Bounds on an excitation energy: 4 electrons in 4 orbitals of FeH₂O₂²⁻ with its Fe–H3 bond stretched to 2.15 Å

FeH₂O₂²⁻, tetrahedral at the metal, with its Fe–H3 bond stretched from 1.60 to 2.15 Å. Bond lengths in Å: Fe–H2 1.60. We keep 4 electrons in 4 localized RHF/def2-SVP orbitals, and freeze the other 42. Filled in the mean field: 1 = σ(Fe–H2), 2 = σ(Fe–H3). Empty: 3 = dxy(Fe), 4 = σ*(Fe–H2).
H = Σ h_pq E_pq + ½ Σ (pq|rs) (E_pq E_rs − δ_qr E_ps), where E_pq = a†_p↑ a_q↑ + a†_p↓ a_q↓. It is defined by these rounded integrals, in millihartree, with h_pq = h_qp and (pq|rs) = (qp|rs) = (rs|pq). Any others are small, and are set to zero.
h11 = −1001, h22 = −851, h33 = −665, h44 = −495, h12 = −14, h13 = 17, h14 = 36, h23 = −16, h24 = 26, h34 = 19
(11|11) = 540, (11|22) = 195, (11|33) = 353, (11|44) = 366, (22|22) = 484, (22|33) = 294, (22|44) = 258, (33|33) = 718, (33|44) = 474, (44|44) = 405
(12|12) = 1, (13|13) = 21, (14|14) = 77, (23|23) = 39, (24|24) = 22, (34|34) = 28
(11|12) = −7, (11|13) = 7, (11|14) = −82, (11|23) = 34, (11|24) = 16, (11|34) = −43, (22|12) = −1, (22|13) = −11, (22|14) = 24, (22|23) = −52, (22|24) = −56, (22|34) = 26, (33|12) = −4, (33|13) = −79, (33|14) = 90, (33|23) = 87, (33|24) = 13, (33|34) = −57, (44|12) = −4, (44|13) = −33, (44|14) = 22, (44|23) = 43, (44|24) = 10, (44|34) = −38
(12|14) = 3, (12|23) = 1, (12|24) = 1, (12|34) = 2, (13|14) = −30, (13|23) = −13, (13|24) = −1, (13|34) = 14, (14|23) = 14, (14|34) = −3, (23|24) = 24, (23|34) = −18, (24|34) = −8

How far is the second singlet level above the first, and what is that state made of? Answer with proved bounds. The answer is for this Hamiltonian, not the real molecule. The exact low levels and their states were computed first, by diagonalization. No proof relies on them, but they were used to pose the problem, and help to choose where to start, which bounds to try or keep and when to stop. A ket such as |u2d0⟩ is the normalized, spin-adapted configuration with those occupations n1, n2, …, where u and d are single electrons that raise and lower the running spin by ½ (Condon–Shortley phases, creators in orbital order). Numbers are shown rounded, so 0.00 need not be exactly zero, and bounds are rounded outwards. Any number whose inputs aren't all shown comes from unrounded values, and a list of the lowest or largest may stop within a tie.

Setting up
E₁ ≤ E₂ ≤ … are the levels of H on the 20 singlet configurations of 4 electrons.
Measure energies from ⟨2200|H|2200⟩ = 2h11 + 2h22 + (11|11) + (22|22) + 4(11|22) − 2(12|12) = −2·1001 − 2·851 + 540 + 484 + 4·195 − 2 = −1902. The mean field of |2200⟩, F_pq = h_pq + Σ_r n_r [(pq|rr) − ½(pr|rq)], has F11 = −72, F22 = 22, F33 = 569, F44 = 654, F12 = −22 and F34 = −9, with the rest at most 1 in size.
The lowest diagonal energies:
  |2200⟩ at 0
  ⟨u2d0|H|u2d0⟩ = F33 − F11 − (11|33) + 2(13|13) = 569 + 72 − 353 + 2·21 = 330 (σ(Fe–H2) → dxy(Fe))
  ⟨2ud0|H|2ud0⟩ = F33 − F22 − (22|33) + 2(23|23) = 569 − 22 − 294 + 2·39 = 331 (σ(Fe–H3) → dxy(Fe))
  |2u0d⟩ at 418, |u20d⟩ at 514

A lower bound on E₄
A short sum of squares and the bootstrap with a penalty were tried first, without success. Bounds on E₃, E₄, E₅ and E₆ were sought with four model spaces from a greedy search, and the one below was picked for a wide gap, favouring fewer states to follow. Gershgorin's theorem, with positive weights w, comes from a square (w_g c_f ± w_f c_g)² in the amplitudes of each two coupled configurations. Outside a chosen model space, it puts H above the diagonal matrix G_f = H_ff − R_f/w_f, with R_f = Σ |H_fg| w_g over the others outside. If the model space has m configurations, then by min-max level m + 1 is at least the lowest row G_f.
Take |2200⟩, |2ud0⟩ and |u2d0⟩ as the model space. Equal weights give:
  |2u0d⟩: 418 − (92 to |2002⟩ + 87 to |20ud⟩ + 30 to |0ud2⟩ + 160 to 10 others) = 49
  |u20d⟩: 514 − (148 to |0202⟩ + 42 to |02ud⟩ + 39 to |u02d⟩ + 164 to 11 others) = 121
  |uudd⟩: 880.5 − (209.4 to |0ud2⟩ + 181.3 to |u02d⟩ + 131 to |0u2d⟩ + 422.9 to 13 others) = −64.1
The other 14 rows are at least 117. So E₄ ≥ −65. No weights can lift every row above a configuration's second-order energy, the lowest root of t = H_ff − Σ H_fg²/(H_gg − t), since each neighbour g needs w_g ≥ |H_fg| w_f/(H_gg − t). The lowest root, for |2u0d⟩, is t = 418 − 92²/(1165 − t) − 87²/(1122 − t) − 26²/(514 − t) − … = 387. The true limit for weights is 341 (computed), the lowest level outside the model space if every coupling is made negative. To reach a target t, start at w = 1 and keep raising each weight to the first whole number above R_f/(H_ff − t).
Take the target t = 330, which bisection finds to be the highest multiple of 10 that weights of up to 99 reach. Five rows fall short, the worst needing 369/88 = 4.2 for |2u0d⟩, 393/184 = 2.1 for |u20d⟩ and 945/550.5 = 1.7 for |uudd⟩. The weights settle at 43 for |2u0d⟩; 22 for |u20d⟩; 17 for |uudd⟩; 15 for |udud⟩; 12 for |ud20⟩; 10 for |ud02⟩ and |20ud⟩; 2 to 9 for 10 more. For example:
  |2u0d⟩: 418 − (87·10 to |20ud⟩ + 92·8 to |2002⟩ + 2179 to 11 others)/43 = 330
  |u20d⟩: 514 − (26·43 to |2u0d⟩ + 148·7 to |0202⟩ + 1717 to 12 others)/22 = 338
So E₄ ≥ 330.

Trial states for E₁ and E₂
The eigenvalues θ₁ ≤ θ₂ ≤ … of H in a trial space of selected configurations (Ritz values) bound the levels from above. Their unit vectors φ_k, with the largest coefficient positive, have residuals r_k = (H − θ_k)φ_k outside that space. Select |2200⟩, |2ud0⟩ and |u2d0⟩, and follow three states. Their matrix's lower triangle:
  |2200⟩: 0
  |2ud0⟩: 0, 331
  |u2d0⟩: 1.4, 0, 330
Then θ = (0.0, 330.01, 331.0) and |r|² = (12600, 55000, 62000). Here φ₁ = 1.00|2200⟩ + …; φ₂ = 1.00|u2d0⟩ + …; φ₃ = 1.00|2ud0⟩. Lehmann's bound is Temple's for m states at once. If level m + 1 is at least β > θ_m, then levels 1 to m are at least the eigenvalues, in order, of the matrix L_kl = θ_k δ_kl − r_k·r_l/√((β − θ_k)(β − θ_l)). With β = 330, which isn't above θ₃, there's no bound yet.
Large residuals:
  |2020⟩: H_ff = 1198, r₁ = 39, r₂ = −1.2, r₃ = 197
  |ud20⟩: H_ff = 868, r₁ = 19, r₂ = −53, r₃ = 68
  |uudd⟩: H_ff = 880.5, r₁ = 26, r₂ = −21, r₃ = 66
  |0220⟩: H_ff = 1170, r₁ = 22, r₂ = −1.00·120 + 0.0043·21 = −120, r₃ = 0
  |02ud⟩: H_ff = 1069, r₁ = −43, r₂ = 1.00·187 − 0.0043·42 = 187, r₃ = −3
  |0202⟩: H_ff = 1087, r₁ = 1.00·77 + 0.0043·4.2 = 77, r₂ = −3.9, r₃ = 0
  |0ud2⟩: H_ff = 1548, r₁ = 0, r₂ = 0, r₃ = 77
Add all but |uudd⟩ and |0202⟩, the best five of these for the windows on E₁ and E₂. Then θ = (−4.4, 264.5, 279.0) and |r|² = (8920, 4800, 7900). With β = 330, L11 = −4.4 − 8920/334 = −31.1, L22 = 264.53 − 4800/65.5 = 191.25, L33 = 279.0 − 7900/51.0 = 124, L12 = 2310/√(334·65.5) = 15.6, L13 = −3360/√(334·51.0) = −25.7 and L23 = 4310/√(65.5·51.0) = 74.6. Its eigenvalues give E₁ ≥ −39.0, E₂ ≥ 83 and E₃ ≥ 239.4. From here, aim for a window of at most 10 on E₂ − E₁.
Large residuals:
  |20ud⟩: H_ff = 1122, r₁ = 40, r₂ = −32, r₃ = 67
  |2002⟩: H_ff = 1165, r₁ = 21, r₂ = 9.0, r₃ = −15
  |uudd⟩: H_ff = 880.5, r₁ = 25, r₂ = −27, r₃ = 29
  |udud⟩: H_ff = 779.5, r₁ = −14, r₂ = 32, r₃ = −26
  |u02d⟩: H_ff = 1842, r₁ = −7.0, r₂ = −5.3, r₃ = −24
  |0202⟩: H_ff = 1087, r₁ = 77, r₂ = 2.9, r₃ = −4.2
  |0022⟩: H_ff = 2545, r₁ = −5.0, r₂ = 21, r₃ = −22
This step's goal is to bring the window on E₂ below 4.6. Steps of up to six configurations were tried, but the best of each size falls short of that, so settle for a smaller one. Add all but |2002⟩ and |0022⟩, the best five of these for the windows on E₁ and E₂. Then θ = (−12.26, 258.03, 272.48) and |r|² = (851, 1790, 884). With β = 330, L11 = −12.2599 − 851/342 = −14.75, L22 = 258.03 − 1785.4/71.97 = 233.22, L33 = 272.48 − 884/57.5 = 257.1, L12 = 157/√(342·71.97) = 1.0, L13 = 233/√(342·57.5) = 1.7 and L23 = 104/√(71.97·57.5) = 1.6. Its eigenvalues give E₁ ≥ −14.77, E₂ ≥ 233.1 and E₃ ≥ 257.2. Choosing by |r₁| gives θ = (−12.59, 258.42, 273.34), |r|² = (618, 2650, 2280), E₁ ≥ −14.53, E₂ ≥ 210.1. Choosing by |r₃| gives θ = (−7.01, 257.82, 272.48), |r|² = (6460, 1200, 833), E₁ ≥ −26.30, E₂ ≥ 240.08.
The largest |r| are 25 on |u20d⟩, 24 on |0022⟩ and 24 on |2002⟩. A cut on |r| at 10 was tried but passed over, for making a trial state all but exact. Add all above 20, which takes the trial space from 13 to 17 configurations. Then θ = (−12.95, 254.80, 271.94) and |r|² = (163, 261, 266). With β = 330, L11 = −12.945 − 163/343 = −13.42, L22 = 254.80 − 261/75.2 = 251.33, L33 = 271.94 − 266/58.1 = 267.36, L12 = −86.4/√(343·75.2) = −0.54, L13 = 131/√(343·58.1) = 0.93 and L23 = 180.6/√(75.2·58.1) = 2.73. Its eigenvalues give E₁ ≥ −13.43, E₂ ≥ 250.87 and E₃ ≥ 267.8.

Result
E₂ lies in [250.87, 254.8] and E₁ lies in [−13.43, −12.94]. So the excitation energy, E₂ − E₁, is between 250.87 + 12.94 = 263.81 and 254.8 + 13.43 = 268.23, or in [7.17, 7.30] eV. Diagonalization gives E₂ − E₁ = 267.0 (computed).

The state of E₂
Here φ₁ = 0.99|2200⟩ − 0.07|0202⟩ + 0.05|02ud⟩ − 0.04|2020⟩ + …; φ₂ = 0.76|2ud0⟩ − 0.58|u2d0⟩ − 0.17|2020⟩ + 0.12|02ud⟩ + …; φ₃ = 0.77|u2d0⟩ + 0.58|2ud0⟩ − 0.18|02ud⟩ − 0.13|2020⟩ + …. The bounds E₁ ≤ −12.94 and E₃ ≥ 267 let another level lie within |r| = 16 of θ₂, so dividing |r| by the gap gives no bound on the angle.
The bootstrap bounds an operator from below by writing it, at fixed electron number and spin, as a constant plus spin-summed squares |O|² = O†O of combinations of aa, a†a† or a†a (the P, Q and G conditions). Its certificates are checked exactly but not printed. The bootstrap of H itself was also solved along the way, and gives the unused bound E₁ ≥ −13.3, which is tighter than the −13.43 used above.

A second case: 4 electrons in 4 orbitals of FeH₂O₂²⁻

FeH₂O₂²⁻, tetrahedral at the metal. Its heavy atoms lie in the xz plane. Bond lengths in Å: Fe–H2, Fe–H3 1.60. We keep 4 electrons in 4 delocalized RHF/def2-SVP orbitals, named by their main parts, and freeze the other 42. Filled in the mean field: 1 = σ(Fe–H2) + σ(Fe–H3), 2 = σ(Fe–H2) − σ(Fe–H3). Empty: 3 = dyz(Fe), 4 = σ*(H2–Fe–H3).
Now H has these integrals:
h11 = −1069, h22 = −1027, h33 = −760, h44 = −546, h14 = −36, h23 = 47
(11|11) = 379, (11|22) = 385, (11|33) = 357, (11|44) = 331, (22|22) = 396, (22|33) = 382, (22|44) = 342, (33|33) = 709, (33|44) = 485, (44|44) = 409
(12|12) = 154, (13|13) = 24, (14|14) = 50, (23|23) = 72, (24|24) = 41, (34|34) = 27
(11|14) = 33, (11|23) = 3, (22|14) = 35, (22|23) = −3, (33|14) = −66, (33|23) = −152, (44|14) = −27, (44|23) = −65
(12|13) = 50, (12|24) = 67, (12|34) = 40, (13|24) = 29, (13|34) = 7, (14|23) = 50, (24|34) = 17

How far is the second singlet level of one symmetry above the first, and what is that state made of? Answer with proved bounds. Again the exact levels and states were used to pose the problem, and help to choose the symmetry, where to start, which bounds to try or keep and when to stop.

Setting up
Every term of H conserves the parity of n2 + n3. E₁ ≤ E₂ ≤ … are the levels of H on the 12 singlet configurations of 4 electrons with n2 + n3 even.
Measure energies from ⟨2200|H|2200⟩ = 2h11 + 2h22 + (11|11) + (22|22) + 4(11|22) − 2(12|12) = −2·1069 − 2·1027 + 379 + 396 + 4·385 − 2·154 = −2185. The mean field of |2200⟩ has F11 = −74, F22 = −15, F33 = 622 and F44 = 709.
The lowest diagonal energies:
  |2200⟩ at 0
  ⟨2ud0|H|2ud0⟩ = F33 − F22 − (22|33) + 2(23|23) = 622 + 15 − 382 + 2·72 = 399
  ⟨u20d|H|u20d⟩ = F44 − F11 − (11|44) + 2(14|14) = 709 + 74 − 331 + 2·50 = 552

A lower bound on E₃
Bounds on E₃, E₄, E₅ and E₆ were sought with four model spaces from a greedy search, and the one below was picked for a wide gap, favouring fewer states to follow.
Take |2200⟩ and |2ud0⟩ as the model space. Equal weights give:
  |u20d⟩: 552 − (95 to |2002⟩ + 85 to |0202⟩ + 72 to |u02d⟩ + 195 to 4 others) = 105
  |2002⟩: 967 − (154 to |0202⟩ + 95 to |u20d⟩ + 71 to |0ud2⟩ + 162 to 5 others) = 485
  |uudd⟩: 977.5 − (266 to |u02d⟩ + 197 to |0ud2⟩ + 86.6 to |2020⟩ + 316 to 6 others) = 112
The other seven rows are at least 446. So E₃ ≥ 105. The lowest root, for |u20d⟩, is t = 552 − 95²/(967 − t) − 85²/(1130 − t) − 71²/(1152.5 − t) − … = 501. The true limit for weights is 418 (computed).
Take the target t = 400, which bisection finds to be the highest multiple of 10 that weights of up to 40 reach. Two rows fall short, needing 447/152 = 2.9 for |u20d⟩ and 865/577.5 = 1.5 for |uudd⟩. The weights settle at 22 for |u20d⟩; 11 for |uudd⟩; 9 for |2002⟩; 8 for |0202⟩; 6 for |2020⟩, |udud⟩, |0ud2⟩ and |u02d⟩; 5 for |0220⟩; 3 for |0022⟩. For example:
  |u20d⟩: 552 − (95·9 to |2002⟩ + 85·8 to |0202⟩ + 1808 to 5 others)/22 = 400
  |uudd⟩: 977.5 − (266·6 to |u02d⟩ + 197·6 to |0ud2⟩ + 3264 to 7 others)/11 = 428
So E₃ ≥ 400.

Trial states for E₁ and E₂
Select |2200⟩ and |2ud0⟩, and follow two states. Their matrix's lower triangle:
  |2200⟩: 0
  |2ud0⟩: 0, 399
Then θ = (0.0, 399.0) and |r|² = (17500, 76600). Here φ₁ = 1.00|2200⟩; φ₂ = 1.00|2ud0⟩. With β = 400, L11 = 0.0 − 17500/400 = −44, L22 = 399.0 − 76600/1 = −76200 and L12 = 26700/√(400·1) = 1335. Its eigenvalues give E₁ ≥ −76300 and E₂ ≥ −21. From here, aim for a window of at most 20 on E₂ − E₁.
Large residuals:
  |2020⟩: H_ff = 995, r₁ = 72, r₂ = −211
  |2002⟩: H_ff = 967, r₁ = 41, r₂ = 24
  |u20d⟩: H_ff = 552, r₁ = 0, r₂ = 60
  |uudd⟩: H_ff = 977.5, r₁ = 36, r₂ = −50
  |udud⟩: H_ff = 1152.5, r₁ = −79, r₂ = 114
  |u02d⟩: H_ff = 1773, r₁ = 0, r₂ = 71
  |0220⟩: H_ff = 1100, r₁ = 24, r₂ = −71
  |0ud2⟩: H_ff = 1755, r₁ = 0, r₂ = 50
This step's goal is to bring the window on E₁ below 9.2. Steps of fewer configurations were tried first, each size from its own list, but the best of each size falls short of that. Add all but |uudd⟩ and |0ud2⟩, the best six of these for the windows on E₁ and E₂. Then θ = (−14.6, 304.6) and |r|² = (3350, 948). With β = 400, L11 = −14.6 − 3350/415 = −22.7, L22 = 304.6 − 948/95.4 = 294.66 and L12 = −2.22/√(415·95.4) = −0.011. Its eigenvalues give E₁ ≥ −22.8 and E₂ ≥ 294.6. Choosing by |r₂| gives θ = (−14.0, 307.9), |r|² = (4270, 3660), E₁ ≥ −25.1, E₂ ≥ 268.9.

Result
E₂ lies in [294.6, 304.6] and E₁ lies in [−22.8, −14.6]. So the excitation energy, E₂ − E₁, is between 294.6 + 14.6 = 309.2 and 304.6 + 22.8 = 327.4, or in [8.41, 8.91] eV. Diagonalization gives E₂ − E₁ = 321.3 (computed).

The state of E₂
Here φ₁ = 0.99|2200⟩ − 0.08|2020⟩ + 0.08|udud⟩ − 0.06|2ud0⟩ + …; φ₂ = 0.92|2ud0⟩ + 0.27|2020⟩ − 0.23|u20d⟩ − 0.11|udud⟩ + …. As E₁ ≤ −14.6 and E₃ ≥ 400, every other level is at least 95.4 from θ₂. The part of φ₂ on those levels is then at most |r| over that distance, so φ₂ is within arcsin(30.8/95.4) = 0.33 radians of the true state. Angles obey the triangle inequality, so in the true state these configurations have the weights:
  |2ud0⟩: cos²(arccos 0.921 ± 0.33), in [0.55, 1.00]
  |2020⟩: cos²(arccos 0.275 ± 0.33), in [0.00, 0.33]
  |u20d⟩: cos²(arccos 0.225 ± 0.33), in [0.00, 0.28]